Be³⁺ in a trap and in an electric field of 80: a two-sided bound from Temple's inequality, and the terms that raise the lower bound

An electron moves at distance r from a nucleus of charge 4 fixed at the origin. A harmonic trap of frequency 20 is centred on the origin. An electric field of 80 is parallel to z. E is the ground-state energy. In atomic units
  H = −∇²/2 + V, with V = −4/r + 80z + 200r².
The task is to bound E from both sides, without a basis set. Proved bounds are rounded outwards at each step, starting from unrounded values. The window and the final percentages come from the printed energies, and a number after “at most” is rounded up.

The configurations are |z| ≤ r. The lowest state is unique and has no nodes, so it is a function of r and z. With Δ = ∇²,
  |∇r|² = 1, |∇z|² = 1, ∇r·∇z = z/r, Δr = 2/r, Δz = 0.

Let E₁ be the next level among states of this form, or the start of their continuum if there is none. On these states (H − E)(H − E₁) ≥ 0, as no level lies between. For a trial state with mean ⟨H⟩ < E₁ and variance σ² = ⟨H²⟩ − ⟨H⟩², that gives
  ⟨H⟩ − σ²/(E₁ − ⟨H⟩) ≤ E ≤ ⟨H⟩ (Temple's inequality).
E₁ may be replaced by a proved lower bound that is still above ⟨H⟩, but not by a variational estimate, which is too high. So first bound E₁ from below.

Share the kinetic energy between K = −κ∇²/2 − 4/r and L = −η²∇²/2 + 80z + 200r², with κ + η² = 1.
Take K first. This is hydrogen-like, with levels −8/(κn²), and among all states with this angular momentum about the axis there is one with n = 1 below those with n = 2. So its two lowest levels are at least K₀ = −8/κ and K₁ = −2/κ.
Now take L. This is an oscillator with frequencies 20η across the axis and 20η along it, whose potential is lowest at −8. So its two lowest levels are at least L₀ = 30η − 8 and L₁ = 50η − 8.
By Weyl's inequality, E₁ is at least K₁ + L₀ and at least K₀ + L₁. Scan η from 0 to 0.95 in steps of 0.05. Some of the results, including the best, are:
  η | K₁ + L₀ | K₀ + L₁
  0 | −10.0 | −16.0
  0.3 | −1.2 | −1.8
  0.6 | 6.8 | 9.5
  0.9 | 8.4 | −5.2
  0.7 | 9.0 | 11.3
The best is η = 0.7, which proves E₁ ≥ 11.3.

So use E₁ ≥ 11.3. Now take ψ = P exp(−S). For any function g,
  H(g exp(−S)) = (Wg + ∇S·∇g − Δg/2) exp(−S), with W = V + ΔS/2 − |∇S|²/2.
The variance is the mean square of Hψ/ψ − ⟨H⟩, the deviation of the local energy. Each round shows how much of it lies in a few regions, but chooses its term by scanning a fixed list of 16 terms for P and 3 for S, with S limited to three terms in all. A constant in a denominator is tried at two values, and the better is used. Terms are ranked by the lower bound that they give. The best term, one of the next four, the one with the lowest ⟨H⟩ and a few drawn at random are shortlisted and optimized more thoroughly, and the best of them is kept. A large variational calculation, which is no part of the proof, is done first to set the regions and the constants, to measure gains and to judge when to stop.
The tables below are only computed. Those of the shortlists use unrounded values, and leave out near-ties with the best. For each state that is kept, P is optimized again after S is rounded, and ⟨H⟩ and σ² are enclosed by quadrature with rigorous error bounds.

Start with S = 7r and P = 1. The local energy is
  W = 3/r − 24.5 + 80z + 200r²,
so its mean and variance follow from those of its terms, which are shown rounded:
  term | mean | covariances with the terms so far
  1/r | 7.0000 | 49.00
  z | 0.00000 | 0.000, 0.02041
  r² | 0.061224 | −0.2143, 0.00000, 0.005623
Then ⟨H⟩ ≈ 8.745 and σ² ≤ 540. Temple's correction is at most 540/2.55 ≤ 212, which proves −204 ≤ E ≤ 8.75.

Round 1. Of four regions, which may overlap, those with the most variance are:
  region | probability | share of σ² | mean deviation there
  r < 0.1 | 17% | 52% | 19
  r > 0.4 | 8% | 23% | 24
  z > 0.08 | 25% | 23% | 12
With S = αr, some shortlisted terms for P have these values of ∇S·∇g − Δg/2:
  g = r³: 3αr² − 6r
  g = rz²: −r − 3z²/r + 3αz²
  g = r²: 2αr − 3
  g = z/(0.5 + r): αz/(r(0.5 + r)) + 2z/(r(0.5 + r)²) − αz/(0.5 + r)² − z/(0.5 + r)³
  g = z: αz/r
With all the parameters optimized again for each shortlisted term:
  term | its coefficient | ⟨H⟩ | σ² | lower bound
  r³ in P | −1.5 | 8.02 | 388 | −110
  rz² in P | −2.6 | 8.47 | 440 | −147
  r² in S | 7.9 | 6.86 | 105 | −16.8
  r² in P | −1.4 | 7.75 | 323 | −83.2
  z/(0.5 + r) in P | −1.8 | 5.36 | 315 | −47.6
  z in S | 1.7 | 5.71 | 365 | −59.7
  z in P | −1.9 | 5.45 | 316 | −48.6
Keep r² in S, although z/(0.5 + r) in P gives a lower ⟨H⟩. Rounded, S = 3.8r + 8r² and P = 1.
Then ⟨H⟩ ≈ 6.879 and σ² ≤ 105. Temple's correction is at most 105/4.42 ≤ 23.8, which proves −17.0 ≤ E ≤ 6.88.

Round 2. Of four regions, which may overlap, those with the most variance are:
  region | probability | share of σ² | mean deviation there
  r > 0.4 | 3% | 13% | −3
  z < −0.3 | 1% | 10% | −31
  z > 0.08 | 25% | 38% | 12
With S = αr + βr², some shortlisted terms for P have these values of ∇S·∇g − Δg/2:
  g = rz: −2z/r + 2αz + 4βrz
  g = r: −1/r + α + 2βr
With all the parameters optimized again for each shortlisted term:
  term | its coefficient | ⟨H⟩ | σ² | lower bound
  rz in P | −4.3 | 4.397 | 58.5 | −4.07
  r in P | −1.2 | 6.858 | 104 | −16.6
  z in S | 2.7 | 2.920 | 6.43 | 2.15
Keep z in S. Rounded, S = 3.75r + 6.8r² + 2.7z and P = 1.
Then ⟨H⟩ ≈ 2.9169 and σ² ≤ 6.42. Temple's correction is at most 6.42/8.38 ≤ 0.767, which proves 2.149 ≤ E ≤ 2.917.

Round 3. Of four regions, which may overlap, those with the most variance are:
  region | probability | share of σ² | mean deviation there
  r < 0.1 | 11% | 36% | 0.6
  r > 0.4 | 8% | 21% | 0.1
  z > 0.08 | 9% | 16% | −0.2
With S = αr + βr² + γz, some shortlisted terms for P have these values of ∇S·∇g − Δg/2:
  g = r²: −3 + 2αr + 2γz + 4βr²
  g = z²/r: −1/r + 2z²/r³ + αz²/r² + 2γz/r − γz³/r³ + 2βz²/r
  g = z³: −3z + 3αz³/r + 3γz² + 6βz³
  g = z³/r: −3z/r + 3z³/r³ + 2αz³/r² + 3γz²/r − γz⁴/r³ + 4βz³/r
With all the parameters optimized again for each shortlisted term:
  term | its coefficient | ⟨H⟩ | σ² | lower bound
  1/(0.3 + r + z) in P | −0.035 | 2.9140 | 5.62 | 2.244
  r² in P | 3.8 | 2.9070 | 4.72 | 2.345
  z²/r in P | no gain (meaning under about 1% of what is left to gain)
  z³ in P | −1.5 | 2.9112 | 5.90 | 2.208
  z/(0.1 + r) in P | 0.14 | 2.8733 | 2.46 | 2.581
  z³/r in P | −0.97 | 2.9005 | 5.24 | 2.277
Keep z/(0.1 + r) in P. Rounded, S = 3.76r + 7r² + 3.2z and P = 1 + 0.14z/(0.1 + r).
Then ⟨H⟩ ≈ 2.8735 and σ² ≤ 2.47. Temple's correction is at most 2.47/8.42 ≤ 0.294, which proves 2.579 ≤ E ≤ 2.874.

Round 4. Of four regions, which may overlap, those with the most variance are:
  region | probability | share of σ² | mean deviation there
  r < 0.1 | 11% | 31% | 1.0
  r > 0.4 | 9% | 27% | 0.4
  z < −0.3 | 9% | 18% | −1.1
With S = αr + βr² + γz, some shortlisted terms for P have these values of ∇S·∇g − Δg/2:
  g = z²: −1 + 2αz²/r + 2γz + 4βz²
  g = 1/(0.1 + r²): 3/(0.1 + r²)² − 2αr/(0.1 + r²)² − 2γz/(0.1 + r²)² − 4βr²/(0.1 + r²)² − 4r²/(0.1 + r²)³
With all the parameters optimized again for each shortlisted term:
  term | its coefficient | ⟨H⟩ | σ² | lower bound
  z² in P | 0.47 | 2.8684 | 2.20 | 2.607
  1/(0.1 + r²) in P | −0.019 | 2.8637 | 1.17 | 2.725
  r² in P | 3.5 | 2.8597 | 0.825 | 2.762
  z/(0.5 + r) in P | 0.14 | 2.8739 | 2.43 | 2.585
  1/(0.05 + r + z) in P | 0.0013 | 2.8636 | 1.57 | 2.678
Keep r² in P. Rounded, S = 3.92r + 9.2r² + 3.1z and P = 1 + 0.12z/(0.1 + r) + 3.4r².
Then ⟨H⟩ ≈ 2.86046 and σ² ≤ 0.839. Temple's correction is at most 0.839/8.43 ≤ 0.0996, which proves 2.7608 ≤ E ≤ 2.8605.

Round 5. Of four regions, which may overlap, those with the most variance are:
  region | probability | share of σ² | mean deviation there
  r < 0.1 | 10% | 23% | 0.2
  r > 0.4 | 9% | 27% | −0.4
  z > 0.08 | 8% | 35% | −0.9
With S = αr + βr² + γz, some shortlisted terms for P have these values of ∇S·∇g − Δg/2:
  g = rz²: −r − 3z²/r + 3αz² + 2γrz + γz³/r + 6βrz²
  g = r²z: −5z + 3αrz + γr² + 2γz² + 6βr²z
With all the parameters optimized again for each shortlisted term:
  term | its coefficient | ⟨H⟩ | σ² | lower bound
  z²/r in P | 0.045 | 2.8579 | 0.748 | 2.769
  z³ in P | −1.8 | 2.8548 | 0.556 | 2.789
  z/(0.5 + r) in P | 0.37 | 2.8558 | 0.484 | 2.798
  rz² in P | 1.7 | 2.8540 | 0.590 | 2.784
  r²z in P | −3.3 | 2.8530 | 0.318 | 2.815
Keep r²z in P. Rounded, S = 3.92r + 9.5r² + 2.83z and P = 1 + 0.08z/(0.1 + r) + 3.7r² − 3.2r²z.
Then ⟨H⟩ ≈ 2.85306 and σ² ≤ 0.327. Temple's correction is at most 0.327/8.44 ≤ 0.0388, which proves 2.8142 ≤ E ≤ 2.8531.
Only five rounds were planned, so stop here.

The window is 0.039 wide. The large variational calculation gives E ≈ 2.8498 and E₁ ≤ 26.2 (computed). So 92% of the window lies below E, and a better bound on E₁ could cut Temple's correction by at most 64%.